Anisotropic Rabi model: bounds on ⟨σz⟩

A doublet (σz = ±1, σ₊ = σ₋† = |↑⟩⟨↓|) couples to an untruncated oscillator a. In units of a's quantum,
H = a†a + 0.5σz + (aσ₊ + a†σ₋) + 0.4(a†σ₊ + aσ₋).
Enclose ⟨σz⟩ in the lowest of the states that H connects to |0,↓⟩ (no quanta).

Bounds are rounded outwards (lower ones down, upper ones up), and pivots are rounded down. Widths come from the printed numbers.

aσ₊ annihilates |0,↓⟩, and a†σ₊ and a†σ₋ alternately generate |0,↓⟩, |1,↑⟩, |2,↓⟩, |3,↑⟩, |4,↓⟩, …. In this chain d(n) = ⟨n|H|n⟩ and β(n) = ⟨n−1|H|n⟩², counting sites from 0.
|2j,↓⟩: d(2j) = 2j − 0.5, β(2j) = 2j.
|2j+1,↑⟩: d(2j+1) = (2j+1) + 0.5 = 2j + 1.5, β(2j+1) = 0.16(2j+1).
Thus d = −0.5, 1.5, 1.5, 3.5, 3.5, 5.5, 5.5, 7.5, … and β = 0, 0.16, 2, 0.48, 4, 0.8, 6, 1.12, ….

The lowest state is a trial state for H + εσz, whose lowest level therefore obeys E(ε) ≤ E(0) + ε⟨σz⟩. So E(0) is needed from above, and E(±ε) from below. The state ψ = (200, −70, 50, −11, 5) has Σψ² = 47546 and Σdψ² = −20000 + 7350 + 3750 + 423.5 + 87.5 = −8389, and the links subtract 2(14000√0.16 + 3500√2 + 550√0.48 + 55√4) ≥ 22081.5, so ⟨H⟩ ≤ (−8389 − 22081.5)/47546 ≤ −0.6408. Its own value of σz, (−40000 + 4900 − 2500 + 121 − 25)/47546 ≈ −0.789, is no bound.

For ε = 0.05, d(2j) = 2j − 0.55 and d(2j+1) = 2j + 1.55. For any weight q > 0, a link can lower the energy by at most qψ(n)² + (β/q)ψ(n−1)², by a completed square. So H ≥ diag R, with R(n) = d(n) − q(n) − β(n+1)/q(n+1) and q(0) = 0. The weights q(2j) = 0.8(2j) and q(2j+1) = 0.8(2j+1) give
R(2j) = 2j − 0.55 − 0.8(2j) − 0.2 = 0.4j − 0.75,
R(2j+1) = 2j + 1.55 − 0.8(2j+1) − 1.25 = 0.4j − 0.5.
Beyond site 4, R(n) ≥ R(5) = 0.3 ≥ x = −0.6811, so there the pivots of H − x, eliminated inwards by p(n) = d(n) − x − β(n+1)/p(n+1), are at least q(n). From q(5) = 4, rounding down:
p(4): 4.1311 − 0.8/4 → 3.9311
p(3): 4.2311 − 4/3.9311 → 3.2135
p(2): 2.1311 − 0.48/3.2135 → 1.9817
p(1): 2.2311 − 2/1.9817 → 1.2218
p(0): 0.1311 − 0.16/1.2218 → 0.0001
All are positive, so E(0.05) ≥ −0.6811.

For ε = −0.05, d(2j) = 2j − 0.45 and d(2j+1) = 2j + 1.45. The same q gives R(2j) = 0.4j − 0.65 and R(2j+1) = 0.4j − 0.6. Beyond site 4, R(n) ≥ R(5) = 0.2 ≥ x = −0.6026, and from q(5) = 4:
p(4): 4.1526 − 0.8/4 → 3.9526
p(3): 4.0526 − 4/3.9526 → 3.0406
p(2): 2.1526 − 0.48/3.0406 → 1.9947
p(1): 2.0526 − 2/1.9947 → 1.0499
p(0): 0.1526 − 0.16/1.0499 → 0.0002
So E(−0.05) ≥ −0.6026.

Hence ⟨σz⟩ ≥ (−0.6811 + 0.6408)/0.05 = −0.806 and ⟨σz⟩ ≤ (−0.6408 + 0.6026)/0.05 = −0.764. With more digits in the energies:
last site kept | ε | lower | upper | width/range of σz
2 | ±0.1 | −0.91 | −0.65 | 0.13
2 | ±0.01 | −1.78 | 0.21 | 1.0
2 | ±0.001 | −10.7 | 9.1 | 9.9
4 | ±0.1 | −0.813 | −0.754 | 0.030
4 | ±0.01 | −0.802 | −0.770 | 0.016
4 | ±0.001 | −0.92 | −0.66 | 0.13
9 | ±0.1 | −0.812 | −0.755 | 0.029
9 | ±0.01 | −0.7890 | −0.7834 | 0.0028
9 | ±0.001 | −0.78649 | −0.78593 | 2.8e-4

The curvature −E″(0) ≈ 0.55 adds about 0.55|ε| to the width at small ε, while errors in the energies are divided by |ε|. From the row with last site 9 and ε = ±0.001, −0.78649 ≤ ⟨σz⟩ ≤ −0.78593.